Choosing moments to bound the energy of an acyclic C₁₃H₁₅ anion in the Pariser–Parr–Pople model

The neutral parent is C₁₃H₁₅, with the SMILES [CH2]C=CC=CC=CC=CC=CC=C. Its 13 carbons, numbered in that order, have one π orbital each, and the 12 bonds are 1–2–…–13. The Hamiltonian is H = −t Σ hᵢⱼ + U Σ nᵢ↑nᵢ↓ + Σ Vᵢⱼ(nᵢ − 1)(nⱼ − 1), where hᵢⱼ = Σσ (c†ᵢσ cⱼσ + h.c.) hops along a bond. Here t = 2.4 eV and U = 8 eV. The geometry is idealized as flat, with bonds of 1.4 Å and 120° angles; 1–2–3–4, 2–3–4–5, 3–4–5–6, 4–5–6–7, 5–6–7–8, 6–7–8–9, 7–8–9–10, 8–9–10–11, 9–10–11–12 and 10–11–12–13 are trans. The last sum has each pair of atoms once. At r Å apart, Vᵢⱼ is the screened form U/(2√(1 + 0.6117r²)) rounded to 0.01 eV, which at the shortest distances gives 2.70 eV at 1.40 Å, 1.87 eV at 2.42 Å and 1.31 eV at 3.70 Å.

E₀ is the lowest energy of this finite lattice model with 14 π electrons. Which of 12 families of constraints raise a lower bound on it most?

Bounds are rounded outwards (lower ones down, upper ones up), and in the table of candidates, shares between 1.5% and 2% are rounded down. Unless stated otherwise, gaps and percentages come from the printed numbers.

The Hückel levels are ±4.680, ±4.325, ±3.753, ±2.993, ±2.083, ±1.068 and 0 eV, so 14 free electrons close a shell below a gap of 1.068 eV, at a total of −37.80 eV. With the interaction, the best determinant found, which breaks spin symmetry with |n↑ − n↓| up to 0.60, gives E₀ ≤ −15.3117 eV, and a matrix-product state of bond dimension 200 gives E₀ ≤ −17.8845 eV. Their difference, 2.5728 eV, serves as the correlation energy.

A ground state makes the matrix ⟨A†B⟩ positive semidefinite for A, B in any list of operators, and has ⟨A†(Σnᵢ − 14)⟩ = 0, so the least ⟨H⟩ under these conditions is a lower bound. The first list has 1, cᵢσ, nᵢ, nᵢ↑nᵢ↓, cᵢ↑cᵢ↓, the spins Sᵢ and their adjoints. Averaging over spin rotations and the symmetry (1↔13, 2↔12, 3↔11, 4↔10, 5↔9, 6↔8) leaves 302 unknown moments, and the bound is −30.5458 eV. No state has the optimal moments found. They make atom 2 empty, single and double with probabilities p₀ = 0.000, p₁ = 0.910 and p₂ = 0.090, for which Cauchy–Schwarz limits √(⟨h₁₂⟩² + ⟨h₂₃⟩²) to √(8p₁)(√p₀ + √p₂) = 0.81, yet they have √(1.661² + 1.045²) = 1.96.

At atom 2 the equations of motion are
  [c₂↑, H] = −2.4c₁↑ − 2.4c₃↑ + 8n₂↓c₂↑ + φc₂↑,
  [n₂↓c₂↑, H] = 8n₂↓c₂↑ + φn₂↓c₂↑ − 2.4(n₂↓c₁↑ − S⁻₂c₁↓ + c†₁↓c₂↑c₂↓) − 2.4(n₂↓c₃↑ − S⁻₂c₃↓ + c†₃↓c₂↑c₂↓),
where φ = 2.7(n₁ − 1) + 2.7(n₃ − 1) + 1.87(n₄ − 1) + 1.31(n₅ − 1) + … is the potential of the other atoms.
They suggest some of these 12 candidates, each taken together with adjoints, spin-rotated images and i ↔ j:
- Hubbard operators: nᵢ↓cᵢ↑ on the 13 atoms
- bond hops: c†ᵢσ cⱼσ′ on the 12 bonds
- bond pairs: cᵢσ cⱼσ′ on the 12 bonds
- spin-dressed electrons: Sᶻᵢcⱼ↑ + S⁻ᵢcⱼ↓ on the 12 bonds
- charge-dressed electrons: nᵢcⱼ↑ on the 12 bonds
- pair-dressed holes: c†ⱼ↓cᵢ↑cᵢ↓ on the 12 bonds
- assisted hops: Σσ (nᵢ,−σ − ½)c†ᵢσ cⱼσ on the 12 bonds
- distant hops: c†ᵢσ cₖσ′ on the 11 pairs i, k two bonds apart
- distant pairs: cᵢσ cₖσ′ on the 11 pairs i, k two bonds apart
- two-site density matrices: ρ ⪰ 0 on the 12 bonds
- three-site density matrices: ρ ⪰ 0 on the 11 connected triples
- stationarity conditions: ⟨[H, A†B]⟩ = 0, true of any eigenstate, for A and B of the form cᵢ↑ or nᵢ↓cᵢ↑

Each round tries every candidate left. The table gives the share of the remaining gap that it closes, and the best is kept. A row ends when its family is kept. We stop after six rounds. Figures for sets whose bounds aren't printed use unrounded values.

candidate | round 1 | round 2 | round 3 | round 4 | round 5 | round 6
Hubbard operators | 75% | 9% | 16% | 16%
bond hops | 83%
bond pairs | 40% | 6% | 8% | 3% | 2% | 1.9%
spin-dressed electrons | 0% | 16% | 26%
charge-dressed electrons | 41% | 6% | 0% | 3% | 7% | 4%
pair-dressed holes | 43% | 6% | 0.3% | 11% | 11% | 10%
assisted hops | 38% | 16% | 24% | 16% | 12%
distant hops | 0.2% | 24% | 11% | 4% | 1% | 4%
distant pairs | 0% | 0.1% | <0.1% | 0% | 0% | 0%
two-site density matrices | 33% | 3% | 0% | 0% | 0% | 0%
three-site density matrices | 72% | 31%
stationarity conditions | 0% | 0.2% | 0.1% | <0.1% | <0.1% | 1%

round | added | moments | largest block | seconds for the kept set | E₀ ≥ | gap/correlation energy
1 | bond hops | 650 | 26 | 0.3 | −20.0626 | 85%
2 | three-site density matrices | 1004 | 26 | 0.6 | −19.3882 | 58%
3 | spin-dressed electrons | 1229 | 26 | 0.8 | −19.0001 | 43%
4 | Hubbard operators | 1424 | 26 | 1.3 | −18.8229 | 36%
5 | assisted hops | 2094 | 50 | 3.1 | −18.7111 | 32%
6 | pair-dressed holes | 2649 | 50 | 6.8 | −18.6250 | 29%

The distant hops work together with the bond hops: they raise the bound by 0.029 eV in round 1, but by 0.520 eV in round 2. Once the bond hops are in, the gain from Hubbard operators falls from 9.444 eV to 0.204 eV. Leaving one family out of the final set multiplies its gap by 1.72 (bond hops), 1.41 (three-site density matrices), 1.33 (spin-dressed electrons), 1.13 (Hubbard operators), 1.13 (assisted hops) and 1.12 (pair-dressed holes).

Here are some uncertified moments of the optima found, beside the symmetry-averaged trial state's. Some spin correlations are left out.

moment | round 1 | round 2 | round 6 | trial state
⟨n₁⟩ | 1.103 | 1.109 | 1.091 | 1.081
⟨n₂⟩ | 1.060 | 1.043 | 1.041 | 1.026
⟨n₃⟩ | 1.091 | 1.106 | 1.103 | 1.107
⟨n₄⟩ | 1.066 | 1.055 | 1.067 | 1.040
⟨n₅⟩ | 1.075 | 1.085 | 1.093 | 1.128
⟨n₁↑n₁↓⟩ | 0.177 | 0.191 | 0.176 | 0.178
⟨n₂↑n₂↓⟩ | 0.181 | 0.188 | 0.189 | 0.179
⟨n₃↑n₃↓⟩ | 0.190 | 0.208 | 0.222 | 0.228
⟨n₄↑n₄↓⟩ | 0.179 | 0.179 | 0.203 | 0.196
⟨n₅↑n₅↓⟩ | 0.182 | 0.188 | 0.213 | 0.249
⟨h₁₂⟩ | 1.446 | 1.439 | 1.443 | 1.529
⟨h₂₃⟩ | 1.051 | 1.067 | 1.033 | 0.929
⟨h₃₄⟩ | 1.250 | 1.256 | 1.268 | 1.332
⟨h₄₅⟩ | 1.153 | 1.142 | 1.136 | 1.076
⟨h₅₆⟩ | 1.201 | 1.190 | 1.199 | 1.247
⟨S₁·S₂⟩ | – | −0.370 | −0.373 | −0.414
⟨S₂·S₃⟩ | – | −0.211 | −0.187 | −0.143
⟨S₃·S₄⟩ | – | −0.305 | −0.271 | −0.292
⟨S₄·S₅⟩ | – | −0.268 | −0.229 | −0.179

The mean occupations per one-electron orbital, each rounded on its own, are:

level | round 1 | round 2 | round 6 | trial state
−4.680 | 1.784 | 1.907 | 1.946 | 1.954
−4.325 | 1.889 | 1.923 | 1.945 | 1.947
−3.753 | 1.935 | 1.925 | 1.938 | 1.938
−2.993 | 1.955 | 1.918 | 1.932 | 1.922
−2.083 | 1.961 | 1.912 | 1.910 | 1.903
−1.068 | 1.944 | 1.885 | 1.843 | 1.863
0.000 | 1.931 | 1.782 | 1.708 | 1.838
1.068 | 0.499 | 0.474 | 0.341 | 0.216
2.083 | 0.046 | 0.109 | 0.169 | 0.138
2.993 | 0.026 | 0.062 | 0.095 | 0.094
3.753 | 0.013 | 0.044 | 0.069 | 0.073
4.325 | 0.009 | 0.033 | 0.055 | 0.061
4.680 | 0.007 | 0.026 | 0.050 | 0.053

With the multipliers checked in interval arithmetic, the families kept give −18.6250 ≤ E₀ ≤ −17.8845 eV. For the plain Hubbard model on the same graph, in units of t, here is the bracket with the first list and Hubbard operators, and the share of it that one more family closes.

model | Hubbard, U = 1t | Hubbard, U = 2t | Hubbard, U = 4t
E₀ ≤ | −12.212 | −9.157 | −4.312
E₀ ≥ | −12.456 | −9.829 | −5.664
bond hops | 2% | 7% | 5%
bond pairs | 0% | 0% | 0%
spin-dressed electrons | 49% | 49% | 46%
charge-dressed electrons | 17% | 14% | 12%
pair-dressed holes | 7% | 5% | 2%
assisted hops | 0% | 0.1% | 1%
distant hops | 0% | 0% | 0%
distant pairs | 0% | 0% | 0%
two-site density matrices | 0.3% | 1% | 5%
three-site density matrices | 24% | 35% | 49%
stationarity conditions | 0.1% | 0.1% | 0.1%